20 + 2 unequal charges on the sphere S² with the Yukawa repulsion exp(−2r)/r

22 classical particles lie on the unit sphere in ℝ³: 20 of kind A with charge q = 1 and 2 of kind B with charge q = 2. A pair at chord distance r has the energy qq′ times exp(−2r)/r. Enclose the lowest total energy E₀.

Bounds are rounded outwards (lower ones down, upper ones up). Unless stated otherwise, gaps come from the printed bounds.

Write exp(−2r)/r as f(t), with t = x·y = 1 − r²/2. The zonal polynomials of S² are P₁ = t, P₂ = (3t² − 1)/2, P₃ = (5t³ − 3t)/2, P₄ = (35t⁴ − 30t² + 3)/8, … By the addition theorem, Σ_ij z_i z_j P_k(t_ij) ≥ 0 for any weights z.

First take z = q. Then any h = Σ c_k P_k ≤ f with c₁, c₂, … ≥ 0 gives E₀ ≥ [576c₀ − 28h(1)]/2, as Σq = 24 and Σq² = 28. That is the Delsarte–Yudin problem for M = 144/7 ≈ 20.571 equal particles. If their low multipoles vanished, a particle's partners would have Σ t^j = M⟨t^j⟩ − 1, with the uniform average ⟨t^j⟩, that is −1, 5.8571, −1, 3.1143, −1, 1.9388, … The best h of degree m touches f at the nodes t of their Gauss or Radau rule, with weights w, and proves 14 Σ w f. The table skips some m, and uses the unrounded t and w.
m | t (w) | f(t) | lower bound
1 | −0.051 (19.57) | 0.03796 | 10.4
2 | −1 (4.85), 0.262 (14.72) | 0.009158, 0.07240 | 15.54
3 | −0.605 (9.62), 0.484 (9.95) | 0.01551, 0.1292 | 20.09
4 | −1 (2.1), −0.345 (9.76), 0.580 (7.71) | 0.009158, 0.02294, 0.1745 | 22.23
5 | −0.799 (5.1), −0.101 (8.35), 0.641 (6.12) | 0.01187, 0.03463, 0.2168 | 23.465
7 | −0.957 (1.55), −0.610 (5.46), 0.028 (7.11), 0.664 (5.44) | 0.009664, 0.01540, 0.04409, 0.2370 | 23.842

A single h touches f at the same t for all pairs, whatever their charges. Instead give pairs of the kinds a and b their own h_ab = c_ab + Σ G_k[a, b] P_k ≤ f. If the matrices G_k are positive semidefinite, each multipole term T_k = ½ Σ_ij q_i q_j G_k[a_i, a_j] P_k(t_ij) is nonnegative, and E is a constant plus Σ_pairs qq′(f − h_ab) + Σ T_k. A certificate of degree 4, checked in interval arithmetic, is
h_AA = 0.10975 + 0.2171 P₁ + 0.1869 P₂ + 0.1166 P₃ + 0.0462 P₄
h_AB = 0.10425 + 0.1937 P₁ + 0.1565 P₂ + 0.0868 P₃ + 0.0289 P₄
h_BB = 0.09745 + 0.1729 P₁ + 0.1311 P₂ + 0.0647 P₃ + 0.0181 P₄
The G_k pass an exact positivity test, with determinants 1.7×10⁻⁵, 1.0×10⁻⁵, 9.8×10⁻⁶, 1.0×10⁻⁶. The constant is qq′c_ab for each pair, less ½q² Σ_k G_k[a, a] for each particle:
E₀ ≥ 190 × 0.10975 + 80 × 0.10425 + 4 × 0.09745 − 10 × 0.5668 − 4 × 0.3868 = 22.3671.

Semidefinite programs give the best certificates. The middle columns are the dual optimum's nearest shell with at least 0.05 partners, as t (partners), and are uncertified.
degree | A around A | A around B | B around B | lower bound | seconds
1 | −0.038 (19) | −0.079 (20) | −0.122 (1) | 10.4 | 0.05
2 | 0.28 (14.36) | 0.221 (14.66) | 0.159 (1) | 15.58 | 0.08
4 | 0.606 (7.47) | 0.518 (7.75) | 0.421 (0.7) | 22.40 | 0.1
6 | 0.7 (4.97) | 0.576 (7.03) | −0.937 (0.81) | 24.178 | 0.2
8 | 0.704 (4.79) | 0.604 (6.32) | −0.166 (0.44) | 24.294 | 0.3
13 | 0.707 (4.7) | 0.602 (6.38) | −0.148 (0.79) | 24.313 | 0.5
22 | 0.707 (4.69) | 0.602 (6.37) | −0.145 (0.8) | 24.313 | 0.8

The best of 800 numerical descents (point group Cs) has its nearest pairs in these ranges (up to four in a row).
pairs | t (partners) | energy of all such pairs
A around A | 0.75 to 0.68 (4.1), 0.61 to 0.57 (0.8), 0.36 to 0.34 (0.8), 0.26 to −0.16 (5.8) | 18.392
A around B | 0.67 to 0.55 (5), 0.07 to −0.1 (6.5), −0.32 to −0.35 (1.5), −0.42 (0.5) | 5.512
B around B | 0.49 (1) | 0.531
So 24.313 ≤ E₀ ≤ 24.435. Relative to the upper bound, the gap is 2.4% with a single h of degree 7, and with matrices 57% at degree 1, 36% at 2, 8.3% at 4, 1.1% at 6, 0.58% at 8, 0.50% at 13 and 0.50% at 22.

From unrounded values, the last gap comes from f − h on AA pairs (39%), f − h on AB pairs (16%), T₇ (13%), T₈ (7%) and other terms, each no larger (25% in all). In the degree-22 certificate, the top eigenvectors of G₁, G₂, …, times the charges, weight a B 1.71, 1.57, 1.39, 1.14, 0.82, 0.37, −0.52 times as much as an A, against the charge ratio 2.